Whole electrons as constraints: HPP⁺ as the P1–P2 bond stretches, (8e, 8o)

The model geometry is linear, with these bond lengths in Å: P1–P2 1.87; P2–H 1.42. From there P1–P2 is set to r = 1.87, 3.7, 4.7 and 6 Å, the pieces moving rigidly. At each point H is the Coulomb Hamiltonian of 8 electrons in the 8 active orbitals of a ¹A₁ CASSCF/cc-pVDZ solution, with 11 inner orbitals (7 a₁, 2 b₁, 2 b₂) kept full. This finite model is defined by its integrals in double precision, and its lower bounds say nothing about the continuum.

The active orbitals are rotated to diagonalize their Löwdin population on one side of the bond, A (P1), assigned to A if that exceeds ½, and made natural within each side. At 6 Å, A has orbitals 1 and 2 of these (C2v labels), where outer means beyond the valence shells:
1 (b₁): P1 3pπ
2 (b₂): P1 3pπ
3 (a₁): mainly s (σ); P2 3s 81%, H 1s 13%
4 (a₁): σ(P2–H); P2 3p 58%, H 1s 35%
5 (b₁): P2 3pπ
6 (b₂): P2 3pπ
7 (a₁): σ*(P2–H); H 1s 43%, P2 3p 40%
8 (a₁): outer P2 dσ

E(r) is H's lowest singlet eigenvalue, in millihartree (mEh) from −681.809 hartree, and the stretching energy is E(6 Å) − E(1.87 Å). Do the density-matrix lower bounds share out fractions of an electron, and what does it buy to forbid that?

Energy bounds are rounded outwards (lower ones down, upper ones up). The gaps and percentages that follow come from the printed numbers.

⟨H⟩ is linear in the one- and two-electron density matrices (the moments), so its minimum under conditions that every state obeys is a lower bound, here certified in interval arithmetic. The minimizing moments are called the optimum. With annihilators a, occupations n = a†a and their total N, ⟨B†B⟩ ≥ 0 for any linear combination B of monomials aa (D), a†a† (Q) or a†a (G). For aaa (T1) or a†aa (T2), the three-electron terms cancel in ⟨B†B + BB†⟩ ≥ 0. The moments are spin-invariant, and obey the sum rules ⟨X(N − 8)⟩ = ⟨XS_z⟩ = 0 for X = 1 or a†a.

A count K, meaning a sum of occupations with integer coefficients, has integer eigenvalues, so ⟨(K − j)(K − j − 1)⟩ ≥ 0 for every whole j. This cut is linear in the moments. It says that if ⟨K⟩ has the fractional part f, then K's variance is at least f(1 − f), where G only asks for 0.

Full CI gives a numerically exact trial state Ψ, and a stretching energy of 155.148 mEh. Each lower bound below is followed by its gap to the trial energy, as a share of that. N_A counts the active electrons on A, and is listed by its mean and variance (rounded and uncertified). A ! marks a variance that no state could have.
r | E ≤ | N_A in Ψ | E ≥ by DQG | its N_A | E ≥ by DQG+T1+T2 | its N_A
1.87 Å | −0.472 | 3.023, 0.725 | −16.02 (10%) | 3.030, 0.664 | −1.633 (0.75%) | 3.023, 0.712
3.7 Å | 141.146 | 2.005, 0.006 | 128.40 (8.2%) | 2.158, 0.011 ! | 137.58 (2.3%) | 2.126, 0.006 !
4.7 Å | 151.754 | 2.000, 0.000 | 130.1 (14%) | 2.238, 0.001 ! | 139.08 (8.2%) | 2.223, 0.000 !
6 Å | 154.676 | 2.000, 0.000 | 127.0 (18%) | 2.270, 0.000 ! | 136.18 (12%) | 2.259, 0.000 !
So at 6 Å, DQG and DQG+T1+T2 share the charge between the sides as no state or mixture of states could. (A's number of orbitals is 2 at 6 Å but 3 at 1.87 Å, which shifts N_A between rows by itself.)

At 6 Å, Ψ has the leading weights |11221100⟩ 0.969, |11201120⟩ 0.012, |11121110⟩ 0.0095, |11111111⟩ 0.0032 (digits are occupations), and the mean occupations 1.00, 1.00, 1.98, 1.97, 1.00, 1.00, 0.04, 0.01. The DQG optimum has 1.13, 1.13, 1.97, 1.96, 0.87, 0.87, 0.05, 0.01. A search over coefficients 0 and ±1 now adds, at first one at a time, cuts that are violated by over 0.001 (n with no arrow counts both spins). Each line describes the optimum under the cuts above it, only the first few are shown, and a sum marked ≈ was taken before rounding. From DQG, each line's cut is the best of up to six tried, except an opening one for N_A.

From DQG, where E ≥ 127.0:
K = N_A = n₁ + n₂ has the mean 1.135 + 1.135 ≈ 2.270 and, from its terms' variances and covariances, the variance 0.117 + 0.117 + 2(−0.117) ≈ 0.000, below 0.270×0.730 = 0.197 (in Ψ, 2.000 and 0.000). Imposing ⟨(K − 2)(K − 3)⟩ ≥ 0 gives E ≥ 148.90, with 79% of the gap closed.
K = n₁↑ + n₂↑ + n₃↑ + n₄↓ + n₅↑ + n₆↑ + n₇↑ − n₂↓ − n₃↓ − n₄↑ − n₅↓ − n₆↓ − n₇↓ has the mean 0.500 and the variance 0.236, below 0.500×0.500 = 0.250 (in Ψ, 0.500 and 0.269). Imposing ⟨K(K − 1)⟩ ≥ 0 gains next to nothing.
K = n₁↑ + n₂↑ + n₃↑ + n₄↓ + n₅↑ + n₆↑ + n₇↑ − n₁↓ − n₃↓ − n₄↑ − n₅↓ − n₆↓ − n₇↓ has the mean 0.500 and the variance 0.224, below 0.500×0.500 = 0.250 (in Ψ, 0.500 and 0.269). Imposing ⟨K(K − 1)⟩ ≥ 0 gives E ≥ 148.99, with 79% of the gap closed so far.

From DQG+T1+T2, where E ≥ 136.18:
K = N_A = n₁ + n₂ has the mean 2.259 and the variance 0.000, below 0.259×0.741 = 0.192 (in Ψ, 2.000 and 0.000). Imposing ⟨(K − 2)(K − 3)⟩ ≥ 0 gives E ≥ 154.601, with 99.6% of the gap closed.

At 3.7 Å, the orbitals are 1 [P1 3pπ, b₁], 2 [P1 3pπ, b₂], 3 [mainly s (σ), a₁], 4 [σ(P2–H), a₁], 5 [P2 3pπ, b₁], 6 [P2 3pπ, b₂], 7 [σ*(P2–H), a₁] and 8 [partly outer σ, a₁], with the first 2 on A. Ψ has the leading weights |11221100⟩ 0.958, |11121110⟩ 0.013, |11201120⟩ 0.011, |11111111⟩ 0.0034, and the mean occupations 1.00, 1.00, 1.98, 1.97, 1.00, 1.00, 0.04, 0.01. The DQG optimum has 1.08, 1.08, 1.97, 1.96, 0.93, 0.93, 0.05, 0.02.

From DQG, where E ≥ 128.40:
K = N_A = n₁ + n₂ has the mean 1.079 + 1.079 ≈ 2.158 and, from its terms' variances and covariances, the variance 0.073 + 0.073 + 2(−0.067) ≈ 0.011, below 0.158×0.842 = 0.133 (in Ψ, 2.005 and 0.006). Imposing ⟨(K − 2)(K − 3)⟩ ≥ 0 gives E ≥ 134.34, with 47% of the gap closed.
K = n₄↑ + n₇↑ + n₈↑ has the mean 1.0110 and the variance 0.0084, below 0.0110×0.9890 = 0.0109 (in Ψ, 1.0109 and 0.0135). Imposing ⟨(K − 1)(K − 2)⟩ ≥ 0 gives E ≥ 134.42, with 47% of the gap closed so far.
K = n₁ + n₂ + n₅ + n₆ has the mean 4.0063 and the variance 0.0010, below 0.0063×0.9937 = 0.0063 (in Ψ, 4.0001 and 0.0002). Imposing ⟨(K − 4)(K − 5)⟩ ≥ 0 gives E ≥ 134.49, with 48% of the gap closed so far.

From DQG+T1+T2, where E ≥ 137.58:
K = N_A = n₁ + n₂ has the mean 2.126 and the variance 0.006, below 0.126×0.874 = 0.110 (in Ψ, 2.005 and 0.006). Imposing ⟨(K − 2)(K − 3)⟩ ≥ 0 gives E ≥ 140.854, with 92% of the gap closed.

The lower bounds after up to 42 such cuts each (at most 12 a round), with the share of each gap that the cut for N_A alone closes, and that all of them close (– if the search found none violated by over 0.001 at the start, or there was no gap):
r | DQG and cuts | N_A alone | all cuts | DQG+T1+T2 and cuts | N_A alone | all cuts
1.87 Å | −15.96 (10%) | – | 0.4% | −1.633 (0.75%) | – | –
3.7 Å | 134.52 (4.3%) | 47% (E ≥ 134.34) | 48% | 140.854 (0.19%) | 92% (E ≥ 140.854) | 92%
4.7 Å | 146.29 (3.5%) | 73% (E ≥ 145.92) | 75% | 151.668 (0.055%) | 99.3% (E ≥ 151.668) | 99.3%
6 Å | 149.30 (3.5%) | 79% (E ≥ 148.90) | 81% | 154.601 (0.048%) | 99.6% (E ≥ 154.601) | 99.6%

At 6 Å, DQG with cuts (9.5 s, the whole search included) is tighter than DQG+T1+T2 without (2.8 s). In this orbital space the stretching energy is at least 127.0 − (−0.472) = 127.472 mEh by DQG, and at least 154.601 − (−0.472) = 155.073 by DQG+T1+T2 and cuts.